Three-index conditions on a few orbitals: AsF⁺, (11e, 8o)

The bond length is set to 1.68 Å. H is the Coulomb Hamiltonian of 11 electrons in the 8 natural orbitals of a ²B₁ CASSCF/def2-SVP solution, with 15 inner orbitals (8 a₁, 1 a₂, 3 b₁, 3 b₂) kept full. This finite model is defined by its integrals in double precision, and its lower bounds say nothing about the continuum.

Orbitals (C2v labels; main atomic weights; outer means beyond the valence shells):
1 (a₁): F 2sσ
2 (a₁): As 4sσ
3 (b₁), 4 (b₂): F 2pπ
5 (a₁): σ; F 2p 77%, As 4p 19%
6 (b₁): As 4pπ
7 (a₁): σ*; As 4p 51%, F 2p 13%, non-valence 26%
8 (b₂): partly outer π

The determinant Φ with occupations |22222100⟩ and unpaired spins up lies at −2332.9246 hartree. E is H's lowest doublet eigenvalue, in millihartree (mEh) from there, and −E will be called the correlation energy. On which orbitals must T1 and T2′ be imposed to mend the DQG lower bound?

Energy bounds are rounded outwards (lower ones down, upper ones up). The gaps and percentages that follow come from the printed numbers.

⟨H⟩ is linear in the one- and two-electron density matrices (the moments), so its minimum under conditions that every state obeys is a lower bound, here certified in interval arithmetic. The minimizing moments are called the optimum. With annihilators a, occupations n = a†a and their total N, ⟨B†B⟩ ≥ 0 for any linear combination B of monomials aa (D), a†a† (Q) or a†a (G). For aaa (T1) or a†aa (T2), the three-electron terms cancel in ⟨B†B + BB†⟩ ≥ 0. T2′ is ⟨B†B + CC†⟩ ≥ 0, where C is of type a†aa and B adds single annihilators to it. With S_z = S = 1/2, the sum rules are ⟨X(N↑ − 6)⟩ = ⟨X(N↓ − 5)⟩ = ⟨XS₊⟩ = 0 for X = 1 or a†a.

Full CI (252 ²B₁ functions) gives a state Ψ with the leading weights |22222100⟩ 0.966, |22211111⟩ 0.012, |22220120⟩ 0.0071, |22202102⟩ 0.0064, |22121210⟩ 0.0027, |22112201⟩ 0.0022 and occupations 1.999, 1.998, 1.994, 1.971, 1.969, 1.006, 0.033, 0.030. Ψ proves E ≤ −76.150 and is numerically exact, so a lower bound's gap to that is its own slack. DQG gives E ≥ −79.62 in 0.5 s, a gap of 3.47 mEh, or 4.6% of the correlation energy.

Restricted to k orbitals, T1 and T2′ are matrices with one row for each operator, or C(2k,3) + 2k C(2k,2) + 2k rows. The DQG optimum, with (uncertified) occupations 1.999, 1.996, 1.993, 1.968, 1.967, 1.009, 0.035, 0.033, violates them by over 10⁻⁵ on 9 of the 28 pairs, 43 of the 56 triples and 69 of the 70 quadruples of orbitals. An eigenvalue is the least value of a condition's mean square over B with coefficients of norm 1. Each line below adds the conditions on one of the most violated sets to DQG, or on all sets of a size at once, as separate matrices.
orbitals | rows | lowest eigenvalue | E ≥ | DQG gap closed
{4,8} | 32 | −0.00023 | −79.61 | 0.3%
{2,5} | 32 | −0.00013 | −79.61 | 0.3%
{5,7,8} | 116 | −0.0016 | −79.47 | 4.3%
{2,4,8} | 116 | −0.0013 | −79.48 | 4.0%
{4,7,8} | 116 | −0.0012 | −79.53 | 2.6%
{4,5,7,8} | 288 | −0.0019 | −79.12 | 14%
{2,5,7,8} | 288 | −0.0018 | −79.28 | 9.8%
{2,4,7,8} | 288 | −0.0017 | −79.27 | 10%
{1,5,7,8} | 288 | −0.0017 | −79.42 | 5.8%
all pairs | 896 | – | −79.60 | 0.6%
all triples | 6496 | – | −79.07 | 16%

Now grow the best of those quadruples, 4 [F 2pπ], 5 [σ], 7 [σ*] and 8 [partly outer π], by adding each time the orbital that exposes the lowest eigenvalue. The DQG optimum violates T1 on the set. Take B₁ = a₇↑a₄↓a₄↑ and B₂ = a₈↓a₅↑a₄↑ (braces are anticommutators).
rounded mean of | Ψ | DQG
{B₁†, B₁} = n₄↑n₄↓n₇↑ + (1−n₄↑)(1−n₄↓)(1−n₇↑) = 1 − n₄↑ − n₄↓ − n₇↑ + n₄↑n₄↓ + n₄↑n₇↑ + n₄↓n₇↑ | 0.0163 | 0.0170
{B₂†, B₂} = n₄↑n₅↑n₈↓ + (1−n₄↑)(1−n₅↑)(1−n₈↓) | 0.0061 | 0.0047
{B₁†, B₂} = [n₄↑ + (1−n₄↑)]a†₄↓a†₇↑a₈↓a₅↑ = a†₄↓a†₇↑a₈↓a₅↑ | −0.0092 | −0.0098
In the last column the cross term's size exceeds the Cauchy–Schwarz limit √(0.0170×0.0047) = 0.0089. For B = B₁ + 2B₂, ⟨B†B + BB†⟩ = 0.0170 + 4×0.0047 − 4×0.0098 = −0.0034, against 0.0039 in Ψ.
The DQG optimum violates T2′ on the set. For B = a†₈↓a₇↓a₅↓, {B†, B} = n₅↓n₇↓(1−n₈↓) + (1−n₅↓)(1−n₇↓)n₈↓ = n₈↓ + n₅↓n₇↓ − n₅↓n₈↓ − n₇↓n₈↓ has the mean 0.0014 in Ψ, but −0.0006 in that optimum. With 288 rows on {4,5,7,8} (0.6 s), E ≥ −79.12: 14% of the DQG gap is closed.

Adding orbital 1, 2, 3 or 6 would expose an eigenvalue of −0.00035, −0.0017, −0.00014 or −0.00012, so 2 [As 4sσ] is next. The previous optimum violates T1 on the enlarged set. Take B₁ = a₅↓a₄↓a₂↓ and B₂ = a₈↓a₇↓a₂↓.
rounded mean of | Ψ | optimum
{B₁†, B₁} = n₂↓n₄↓n₅↓ + (1−n₂↓)(1−n₄↓)(1−n₅↓) = 1 − n₂↓ − n₄↓ − n₅↓ + n₂↓n₄↓ + n₂↓n₅↓ + n₄↓n₅↓ | 0.97222 | 0.97102
{B₂†, B₂} = n₂↓n₇↓n₈↓ + (1−n₂↓)(1−n₇↓)(1−n₈↓) | 0.00275 | 0.00219
{B₁†, B₂} = [n₂↓ + (1−n₂↓)]a†₄↓a†₅↓a₈↓a₇↓ = a†₄↓a†₅↓a₈↓a₇↓ | 0.04750 | 0.04755
In the last column the cross term's size exceeds the Cauchy–Schwarz limit √(0.97102×0.00219) = 0.04611. For B = B₁ − 18B₂, ⟨B†B + BB†⟩ = 0.97102 + 324×0.00219 − 36×0.04755 = −0.03122, against 0.15322 in Ψ.
The previous optimum violates T2′ on the enlarged set. Take B₁ = a†₈↑a₅↓a₂↓, B₂ = a†₂↑a₇↓a₄↓ and B₃ = a†₄↑a₇↓a₂↓, with {B₁†, B₂} = 0.
rounded mean of | Ψ | optimum
{B₁†, B₁} = n₂↓n₅↓(1−n₈↑) + (1−n₂↓)(1−n₅↓)n₈↑ = n₈↑ + n₂↓n₅↓ − n₂↓n₈↑ − n₅↓n₈↑ | 0.97318 | 0.97204
{B₂†, B₂} = (1−n₂↑)n₄↓n₇↓ + n₂↑(1−n₄↓)(1−n₇↓) | 0.01169 | 0.01239
{B₃†, B₃} = n₂↓(1−n₄↑)n₇↓ + (1−n₂↓)n₄↑(1−n₇↓) | 0.00468 | 0.00434
{B₁†, B₃} = [n₂↓ + (1−n₂↓)]a†₄↑a†₅↓a₈↑a₇↓ = a†₄↑a†₅↓a₈↑a₇↓ | 0.06052 | 0.06379
{B₂†, B₃} = −[n₇↓ + (1−n₇↓)]a†₄↑a†₄↓a₂↓a₂↑ = −a†₄↑a†₄↓a₂↓a₂↑ | −0.00170 | −0.00242
For B = B₁ − 3B₂ − 14B₃, the last column gives ⟨B†B + BB†⟩ = 0.97204 + 9×0.01239 + 196×0.00434 − 28×0.06379 − 84×0.00242 = −0.05521, against 0.15831 in Ψ. With 580 rows on {2,4,5,7,8} (1.0 s), E ≥ −78.39: 35% of the DQG gap is closed.

Adding orbital 1, 3 or 6 would expose an eigenvalue of −0.00048, −0.00031 or −0.00033, so 1 [F 2sσ] is next. The previous optimum violates T1 on the enlarged set. Take B₁ = a₅↓a₄↓a₁↓, B₂ = a₈↓a₅↓a₁↓, B₃ = a₈↓a₇↓a₁↓ and B₄ = a₈↓a₇↓a₅↓.
rounded mean of | Ψ | optimum
{B₁†, B₁} = n₁↓n₄↓n₅↓ + (1−n₁↓)(1−n₄↓)(1−n₅↓) = 1 − n₁↓ − n₄↓ − n₅↓ + n₁↓n₄↓ + n₁↓n₅↓ + n₄↓n₅↓ | 0.972893 | 0.971259
{B₂†, B₂} = n₁↓n₅↓n₈↓ + (1−n₁↓)(1−n₅↓)(1−n₈↓) | 0.011672 | 0.012503
{B₃†, B₃} = n₁↓n₇↓n₈↓ + (1−n₁↓)(1−n₇↓)(1−n₈↓) | 0.002706 | 0.002618
{B₄†, B₄} = n₅↓n₇↓n₈↓ + (1−n₅↓)(1−n₇↓)(1−n₈↓) | 0.000173 | 0.000345
{B₁†, B₂} = −[n₁↓n₅↓ − (1−n₁↓)(1−n₅↓)]a†₄↓a₈↓ = (1 − n₁↓ − n₅↓)a†₄↓a₈↓ | −0.001928 | −0.002090
{B₁†, B₃} = [n₁↓ + (1−n₁↓)]a†₄↓a†₅↓a₈↓a₇↓ = a†₄↓a†₅↓a₈↓a₇↓ | 0.047503 | 0.048490
{B₁†, B₄} = [n₅↓ + (1−n₅↓)]a†₁↓a†₄↓a₈↓a₇↓ = a†₁↓a†₄↓a₈↓a₇↓ | −0.004511 | −0.005806
{B₂†, B₃} = [n₁↓n₈↓ − (1−n₁↓)(1−n₈↓)]a†₅↓a₇↓ = −(1 − n₁↓ − n₈↓)a†₅↓a₇↓ | 0.001119 | 0.001215
{B₂†, B₄} = −[n₅↓n₈↓ − (1−n₅↓)(1−n₈↓)]a†₁↓a₇↓ = (1 − n₅↓ − n₈↓)a†₁↓a₇↓ | −0.000176 | −0.000106
{B₃†, B₄} = [n₇↓n₈↓ − (1−n₇↓)(1−n₈↓)]a†₁↓a₅↓ = −(1 − n₇↓ − n₈↓)a†₁↓a₅↓ | −0.000231 | −0.000162
For B = B₁ + 2B₂ − 19B₃ + 8B₄, the last column gives ⟨B†B + BB†⟩ = 0.971259 + 4×0.012503 + 361×0.002618 + 64×0.000345 − 4×0.002090 − 38×0.048490 − 16×0.005806 − 76×0.001215 − 32×0.000106 + 304×0.000162 = −0.001911, against 0.102065 in Ψ.
The previous optimum violates T2′ on the enlarged set. For B = a†₁↑a₈↓a₁↓, {B†, B} = (1−n₁↑)n₁↓n₈↓ + n₁↑(1−n₁↓)(1−n₈↓) = n₁↑ − n₁↑n₁↓ − n₁↑n₈↓ + n₁↓n₈↓ has the mean 0.00005 in Ψ, but −0.00005 in that optimum. With 1,024 rows on {1,2,4,5,7,8} (2.3 s), E ≥ −77.895: 50% of the DQG gap is closed.

Adding orbital 3 or 6 would expose an eigenvalue of −0.00038 or −0.00031, so 3 [F 2pπ] is next. With 1,652 rows on {1,2,3,4,5,7,8} (3.3 s), E ≥ −77.628: 57% of the DQG gap is closed.

Orbital 6 [As 4pπ] comes last. With 2,496 rows on {1,2,3,4,5,6,7,8} (7.2 s), E ≥ −76.412: 92% of the DQG gap is closed, and 0.262 mEh (0.34% of the correlation energy) is left.

So 6 of the 8 orbitals, with 41% of the rows, bring 54% of what all 8 gain.